Rydberg blockade on a 47-site patch of the honeycomb lattice, at detuning Δ = 0

47 atoms sit on a triangular grid of spacing 1 (dots are empty):
   .   .   .   1   2   .   .   .
 3   .   .   4   .   5   6   .
   7   8   .   9  10   .   .   .
11   .  12  13   .  14  15   .
  16  17   .  18  19   .  20  21
22   .  23  24   .  25  26   .
  27  28   .  29  30   .  31  32
33   .  34  35   .  36  37   .
  38  39   .  40  41   .   .   .
42   .   .  43   .  44  45   .
   .   .   .  46  47   .   .   .
A radius of 2.3 blockades 206 pairs. No such pair may be doubly excited. In units of half the Rabi frequency, H = −Σ σˣᵢ − Δk on the allowed configurations, where k counts excited atoms and Δ = 0. Bound the lowest energy E₀.

Bounds, including those on Hψ/ψ, ⟨k⟩ and the cliques' levels, are rounded outwards (lower ones down, upper ones up). Widths come from the printed bounds.

Keeping the blockade only inside the cliques {1,2,4,5,9,10}, {3,7,8,11}, {6,14,15}, {12,13}, {16,17,22,23,27,28}, {18,19,24,25,29,30}, {20,21,26,31,32}, {33,38,39,42}, {34,35}, {36,37,45}, {40,41,43,44,46,47} enlarges the space, which can only lower the energy. Each clique is then a superatom whose drive grows as √size, with lowest level −√6 > −2.45, −√5 > −2.237, −√4 = −2, −√3 > −1.733 and −√2 > −1.415, so E₀ ≥ −4×2.45 − 2.237 − 2×2 − 2×1.733 − 2×1.415 = −22.333. Keeping it inside the larger parts {1…23} and {24…47}, with 1707 and 1805 states, certified diagonalization gives E₀ ≥ −9.340 − 9.428 = −18.768.

Off-diagonal elements are ≤ 0, so E₀ ≥ min Hψ/ψ for any ψ > 0 (Barta). The N(k) configurations with k excitations leave at most F(k) atoms free to be excited. Take ψ = 0.48ᵏ. Then Hψ/ψ (last column) is lowest for an excited set that leaves the most free:
k | N | such a set | F | −k/0.48 − 0.48F ≥
0 | 1 | {} | 47 | −22.56
1 | 47 | {3} | 43 | −22.73
2 | 875 | {3,42} | 39 | −22.89
3 | 8389 | {1,3,6} | 34 | −22.57
4 | 45,143 | {1,3,6,42} | 30 | −22.74
5 | 139,792 | {1,3,6,21,42} | 25 | −22.42
6 | 246,925 | {1,3,6,42,45,46} | 21 | −22.58
7 | 240,860 | {1,3,6,21,42,45,46} | 16 | −22.27
8 | 123,185 | {1,3,6,12,19,21,22,42} | 11 | −21.95
9 | 30,068 | {1,3,6,12,22,34,42,45,46} | 8 | −22.59
10 | 2860 | {1,3,6,12,19,21,22,34,42,46} | 3 | −22.28
11 | 82 | {1,3,6,12,19,21,22,34,36,42,46} | 0 | −22.92
So this ψ gives E₀ ≥ −22.92. From above, ψ = 0.4ᵏ weights the rows by N×0.16ᵏ, mostly k = 1 (6.6%), k = 2 (19.6%), k = 3 (30.0%), k = 4 (25.9%), k = 5 (12.8%) and k = 6 (3.6%). The unrounded weights give ⟨k⟩ ≥ 3.295, so E₀ ≤ −(2/0.4)⟨k⟩ ≤ −16.47.

Now let ψ be any function of k. Barta gives E₀ ≥ −22.49 if every ratio r(k) = ψ(k+1)/ψ(k) has F(k)r(k) ≤ 22.49 − k/r(k−1). Rounding each down:
  r(0) = 22.49/47 → 0.4785
  r(1) = (22.49 − 1/0.4785)/43 → 0.4744
  r(2) = (22.49 − 2/0.4744)/39 → 0.4685
  r(3) = (22.49 − 3/0.4685)/34 → 0.4731
  r(4) = (22.49 − 4/0.4731)/30 → 0.4678
  r(5) = (22.49 − 5/0.4678)/25 → 0.472
  r(6) = (22.49 − 6/0.472)/21 → 0.4656
  r(7) = (22.49 − 7/0.4656)/16 → 0.4659
  r(8) = (22.49 − 8/0.4659)/11 → 0.4835
  r(9) = (22.49 − 9/0.4835)/8 → 0.4844
  r(10) = (22.49 − 10/0.4844)/3 → 0.6153
and finally 22.49 − 11/0.6153 ≈ 4.6 ≥ 0. This is a tridiagonal eigenproblem with squared off-diagonals (k+1)F(k) = 47, 86, 117, 136, 150, 150, 147, 128, 99, 80, 33. Rayleigh's upper bound replaces F(k) by its mean (k+1)N(k+1)/N(k), giving 47, 74.5, 86.3, 86.1, 77.4, 63.6, 47.8, 32.7, 19.8, 9.51, 3.47.

Barta's and Rayleigh's bounds, each optimized separately, with parameters counted after symmetry and widths relative to the 16.51 that driving provably gains:
  ψ(k), from the two tridiagonal eigenvalues (11 parameters): [−22.49, −16.51], 36%
The larger parts do better from below, and narrow that to [−18.768, −16.51], 14%.

Elsewhere ψ(k) gives [−9.69, −8.35] at Δ = −4, [−35.47, −25.81] at Δ = 2 and [−221.68, −220.17] at Δ = 20. For large Δ the ends approach −11Δ − 33/Δ and −11Δ − 3.47/Δ.